Six neutrons in the 0g9/2 shell with a schematic force: bounds on the lowest I = 2 level

Six neutrons occupy one j = 9/2 orbit, a finite basis of 10 states. In MeV,
H = −2 n₀ + 3 n₄ + 2 n₈,
where n_J counts the pairs of angular momentum J = 0, 2, …, 8. Bound E, the lowest of the two levels with total spin I = 2.

Bounds are rounded outwards (lower ones down, upper ones up). Gaps and percentages come from the printed numbers.

⟨H⟩ depends only on the mean n_J ≥ 0, so minimizing it under any conditions that every state obeys bounds E from below. There are 6·5/2 = 15 pairs, so E ≥ 15·(−2) = −30. Written as a sum over pairs, I² fixes X = 6 n₂ + 20 n₄ + 42 n₆ + 72 n₈ at I(I + 1) + 6·4·j(j + 1) = 6 + 594 = 600. These sum rules give −1.43, at n₀ = 5/7 and n₆ = 100/7.

The square of the rank-k multipole operator (k = 2, …, 9) can't be negative. Recoupled into pairs, it is G_k = 6 + 2 Σ R_k(J) n_J ≥ 0, with R_k(J) = −10{9/2 9/2 J; 9/2 9/2 k} (a 6j symbol). The four holes form pairs too. In a channel of w = 2J + 1 states, reordering the operators counts h_J = n_J + w(1 − 2·6/10) ≥ 0 of them, so n₀ ≥ 1/5, n₂ ≥ 1, n₄ ≥ 9/5, n₆ ≥ 13/5 and n₈ ≥ 17/5. With v particles unpaired (the seniority), the quasi-spin Casimir gives n₀ = (6 − v)(6 − v)/20. The levels divide into 1 with v = 2 and 1 with v = 4, so n₀ ≤ 4/5.

Of these 14 inequalities the minimum violates six. Each step imposes the violated one that raises the bound most. Only the closest runners-up are named, and bounds come from the unrounded minima.
1. Imposing n₄ ≥ 9/5 gives E ≥ 6.04, at n₄ = 9/5, n₆ = 322/25 and n₈ = 8/25. In its place, G₇ (which was −3.7) would give 1.48, n₈ ≥ 17/5 would give 0.51 and n₂ ≥ 1 would give 0.40.
2. G₇ = 6 − (43758 n₀ − 21216 n₂ + 11288 n₄ + 12597 n₆ + 927 n₈)/21879 is −2.36 there. Imposing G₇ ≥ 0 gives E ≥ 8.62, at n₂ ≈ 1.08, n₄ = 9/5, n₆ ≈ 10.51 and n₈ ≈ 1.61. In its place, n₂ ≥ 1 would give 8.44, n₈ ≥ 17/5 would give 7.80 and G₂ (which was −6.6) would give 7.41.
3. Imposing n₈ ≥ 17/5 gives E ≥ 10.18, at n₀ ≈ 1.01, n₂ ≈ 1.39, n₄ = 9/5, n₆ ≈ 7.40 and n₈ = 17/5. In its place, G₆ (which was −2.9) would give 9.74.
4. Imposing n₀ ≤ 4/5 gives E ≥ 10.60, at n₀ = 4/5, n₂ = 49/30, n₄ = 9/5, n₆ = 221/30 and n₈ = 17/5.
Now all 14 hold, and G₇ is no longer tight. The linear program's multipliers give a certificate, in which no term after the first is negative in this sector. Using Σ n_J = 15,
H = 10.6 + 3 h₄ + 2 h₈ + 2 (4/5 − n₀) ≥ 10.6.
Leaving out one group at a time, the linear program falls to 9.22 without the hole pairs and to 10.18 without seniority, and can spare the even-rank G_k or the odd-rank G_k.

Trial states in this sector bound E from above. The one of seniority 2, with n_J ≈ 0.80, 2.43, 3.02, 3.49, 5.25, gives E ≤ 17.97. One of greatest G₂, with n_J ≈ 0.76, 2.36, 3.38, 3.12, 5.38, gives E ≤ 19.39. The best I = 2 vector in 16 determinants (10 ms), with n_J ≈ 0.58, 2.54, 2.55, 4.61, 4.72, gives E ≤ 15.96. The best vector's excess of 5.36 MeV over 10.60 comes from the certificate's terms (multiplier times value in the unrounded state), led by 2·1.32 for h₈ (49%), 3·0.753 for h₄ (42%) and 2·0.222 for (4/5 − n₀) (8%). The other 1% is rounding.

For O of the form a†a†a† (T1) or a†a†a (T2), the three-body terms of O†O + OO† ≥ 0 cancel, which leaves 22 matrix conditions on the n_J, of size ≤ 5. Step 4 violates nine, above all T2 at rank 5/2. That one implies 168 n₀ + 29 n₂ + 221 n₄ − 80 n₆ − 26 n₈ ≥ 0, where step 4 has −98, and this cut alone gives 11.85. With all 22, a minimum (uncertified) has n_J ≈ 0.80, 1.72, 2.09, 6.67, 3.72.
conditions | E ≥ | gap | time
sum rules | −1.43 | 469% | <1 ms
linear program | 10.60 | 144% | 1 ms
+ T1 | 11.02 | 133% | 20 ms
+ T2 | 12.11 | 104% | 40 ms
Gaps to the upper bound are shares of the 3.71 MeV of binding below 19.67, the mean energy of all states. So 12.11 ≤ E ≤ 15.96 MeV, with the lower bound from the T2 row, whose own certificate isn't printed.

Nearby spins have these numbers of levels, two lower bounds and upper bound.
I | levels | linear program | + T1, T2 | E ≤
0 | 2 | 10.02 | 10.78 | 10.80
2 | 2 | 10.60 | 12.11 | 15.96
3 | 1 | 14.01 | 17.08 | 20.09
4 | 3 | 10.60 | 12.58 | 14.25
5 | 1 | 14.11 | 17.11 | 19.73
6 | 3 | 11.45 | 13.58 | 16.72
7 | 1 | 14.56 | 17.35 | 19.70
8 | 2 | 13.30 | 15.11 | 16.24
The ground state lies at or below 10.80. Run on all 11 possible spins, listed or not, the linear program leaves I = 0, 2 or 4 for it, the least bound among the rest being 11.45 at I = 6. Adding T1 and T2 proves that I = 0, the least bound among the rest being 12.11 at I = 2.